Concavity in a coupling for the Bose–Hubbard model on a trigonal bipyramid

The bonds ⟨ij⟩ are 1–2, 1–3, 1–4, 1–5, 2–3, 2–4, 2–5, 3–4, 3–5. N bosons have H = −Σ t(bᵢ†bⱼ + bⱼ†bᵢ) + Σ U nᵢ(nᵢ − 1)/2. Bound the lowest eigenvalue E(U) over the whole range given, and at its midpoint the ground-state mean O of dH/dU, which is Σ nᵢ(nᵢ − 1)/2.
  (a) N = 3; t = 1; 1 ≤ U ≤ 3
  (b) N = 3; t = 2; 0 ≤ U ≤ 2
  (c) N = 3; t = 1; 6 ≤ U ≤ 10

Bounds are rounded outwards (lower ones down, upper ones up). Percentages come from the rounded numbers as printed.

(a) Use the symmetric wavefunction ψ of the N positions, labelled by the sites' occupations. A hop from a site with n bosons then carries a factor n. No off-diagonal element is positive, so by Perron–Frobenius some ground state is nonnegative and has every symmetry. Up to the site permutations (1 2 3), (1 2) and (4 5), the amplitudes (with their weights) are ψ₁ on 30000 (3), ψ₂ on 21000 (18), ψ₃ on 20010 (18), ψ₄ on 11100 (6), ψ₅ on 11010 (36), ψ₆ on 10020 (18), ψ₇ on 10011 (18), ψ₈ on 00030 (2), ψ₉ on 00021 (6). The weight w counts the configurations that share an amplitude, times N!/Π nᵢ!. H is symmetric for the squared norm Σ wψ², and ⟨H⟩ = Σ wψ(Hψ)/Σ wψ². On the amplitudes, H acts as
  (Hψ)₁ = 3Uψ₁ − 6ψ₂ − 6ψ₃
  (Hψ)₂ = −ψ₁ + (−3 + U)ψ₂ − 2ψ₃ − 2ψ₄ − 4ψ₅
  (Hψ)₃ = −ψ₁ − 2ψ₂ + Uψ₃ − 4ψ₅ − 2ψ₆ − 2ψ₇
  (Hψ)₄ = −6ψ₂ − 6ψ₅
  (Hψ)₅ = −2ψ₂ − 2ψ₃ − ψ₄ − 2ψ₅ − 2ψ₆ − 2ψ₇
  (Hψ)₆ = −2ψ₃ − 4ψ₅ + (−2 + U)ψ₆ − ψ₈ − ψ₉
  (Hψ)₇ = −2ψ₃ − 4ψ₅ − 2ψ₇ − 2ψ₉
  (Hψ)₈ = −9ψ₆ + 3Uψ₈
  (Hψ)₉ = −3ψ₆ − 6ψ₇ + Uψ₉

For any positive ψ, the lowest level is a weighted average of the entry-by-entry ratios Hψ/ψ, as the overlap of ψ with that nonnegative ground state shows. So the least ratio is a lower bound (Barta). Barta's bound at the two ends:
  at U = 1, ψ = (39, 47, 39, 52, 43, 32, 37, 22, 28) gives Hψ = (−399, −487, −404, −540, −448, −332, −380, −222, −290) and E ≥ −448/43 ≥ −10.42
  at U = 3, ψ = (20, 32, 27, 43, 36, 22, 32, 11, 21) gives Hψ = (−174, −304, −255, −408, −341, −208, −304, −99, −195) and E ≥ −19/2 = −9.5
A minimum of linear functions is concave, so in between E lies above the chord through these bounds: E ≥ −10.88 + 0.46U.

The trial state (8, 12, 10, 14, 12, 8, 10, 5, 7) gives
  E ≤ [−3168 − 30240 − 20880 − 12096 − 50976 − 13824 − 18360 − 720 − 3528 + (576 + 2592 + 1800 + 1152 + 150 + 294)U]/(192 + 2592 + 1800 + 1176 + 5184 + 1152 + 1800 + 50 + 294) = (−153792 + 6564U)/14240,
so −9.960 ≤ E(2) ≤ −9.87. The midpoint's ground state is a trial state at both ends, so E(midpoint ± s) ≤ E(midpoint) ± sO. Thus (−9.5 + 9.87) ≤ O ≤ (−9.87 + 10.42), or 0.370 ≤ O ≤ 0.550. Numerically (uncertified) E(2) ≈ −9.883 and O ≈ 0.449, so the range is 40% of |O|.

(b) Now
  (Hψ)₁ = 3Uψ₁ − 12ψ₂ − 12ψ₃
  (Hψ)₂ = −2ψ₁ + (−6 + U)ψ₂ − 4ψ₃ − 4ψ₄ − 8ψ₅
  (Hψ)₃ = −2ψ₁ − 4ψ₂ + Uψ₃ − 8ψ₅ − 4ψ₆ − 4ψ₇
  (Hψ)₄ = −12ψ₂ − 12ψ₅
  (Hψ)₅ = −4ψ₂ − 4ψ₃ − 2ψ₄ − 4ψ₅ − 4ψ₆ − 4ψ₇
  (Hψ)₆ = −4ψ₃ − 8ψ₅ + (−4 + U)ψ₆ − 2ψ₈ − 2ψ₉
  (Hψ)₇ = −4ψ₃ − 8ψ₅ − 4ψ₇ − 4ψ₉
  (Hψ)₈ = −18ψ₆ + 3Uψ₈
  (Hψ)₉ = −6ψ₆ − 12ψ₇ + Uψ₉

Barta's bound at the two ends:
  at U = 0, ψ = (28, 28, 23, 28, 23, 19, 19, 16, 16) gives Hψ = (−612, −612, −504, −612, −504, −416, −416, −342, −342) and E ≥ −504/23 ≥ −21.92
  at U = 2, ψ = (39, 47, 39, 52, 43, 32, 37, 22, 28) gives Hψ = (−798, −974, −808, −1080, −896, −664, −760, −444, −580) and E ≥ −896/43 ≥ −20.84
The chord gives E ≥ −21.92 + 0.54U.

The trial state (12, 14, 11, 14, 12, 9, 10, 7, 8) gives
  E ≤ [−10800 − 76608 − 49896 − 26208 − 108864 − 33372 − 38160 − 2268 − 8352 + (1296 + 3528 + 2178 + 1458 + 294 + 384)U]/(432 + 3528 + 2178 + 1176 + 5184 + 1458 + 1800 + 98 + 384) = (−354528 + 9138U)/16238,
so −21.380 ≤ E(1) ≤ −21.27. The ends then give (−20.84 + 21.27) ≤ O ≤ (−21.27 + 21.92), or 0.430 ≤ O ≤ 0.650. Numerically E(1) ≈ −21.281 and O ≈ 0.568, so the range is 39% of |O|.

(c) Now
  (Hψ)₁ = 3Uψ₁ − 6ψ₂ − 6ψ₃
  (Hψ)₂ = −ψ₁ + (−3 + U)ψ₂ − 2ψ₃ − 2ψ₄ − 4ψ₅
  (Hψ)₃ = −ψ₁ − 2ψ₂ + Uψ₃ − 4ψ₅ − 2ψ₆ − 2ψ₇
  (Hψ)₄ = −6ψ₂ − 6ψ₅
  (Hψ)₅ = −2ψ₂ − 2ψ₃ − ψ₄ − 2ψ₅ − 2ψ₆ − 2ψ₇
  (Hψ)₆ = −2ψ₃ − 4ψ₅ + (−2 + U)ψ₆ − ψ₈ − ψ₉
  (Hψ)₇ = −2ψ₃ − 4ψ₅ − 2ψ₇ − 2ψ₉
  (Hψ)₈ = −9ψ₆ + 3Uψ₈
  (Hψ)₉ = −3ψ₆ − 6ψ₇ + Uψ₉

Barta's bound at the two ends:
  at U = 6, ψ = (10, 23, 20, 40, 34, 16, 32, 6, 17) gives Hψ = (−78, −197, −168, −342, −290, −135, −274, −36, −138) and E ≥ −197/23 ≥ −8.57
  at U = 10, ψ = (6, 18, 16, 42, 36, 13, 36, 4, 15) gives Hψ = (−24, −140, −124, −324, −280, −91, −278, 3, −105) and E ≥ −70/9 ≥ −7.78
The chord gives E ≥ −9.755 + 0.1975U.

The trial state (2, 6, 5, 12, 10, 4, 10, 1, 4) gives
  E ≤ [−396 − 10152 − 7380 − 6912 − 29520 − 4536 − 14040 − 72 − 1728 + (36 + 648 + 450 + 288 + 6 + 96)U]/(12 + 648 + 450 + 864 + 3600 + 288 + 1800 + 2 + 96) = (−74736 + 1524U)/7760,
so −8.175 ≤ E(8) ≤ −8.05. The ends then give (−7.78 + 8.05)/2 ≤ O ≤ (−8.05 + 8.57)/2, or 0.135 ≤ O ≤ 0.260. Numerically E(8) ≈ −8.066 and O ≈ 0.197, so the range is 63% of |O|.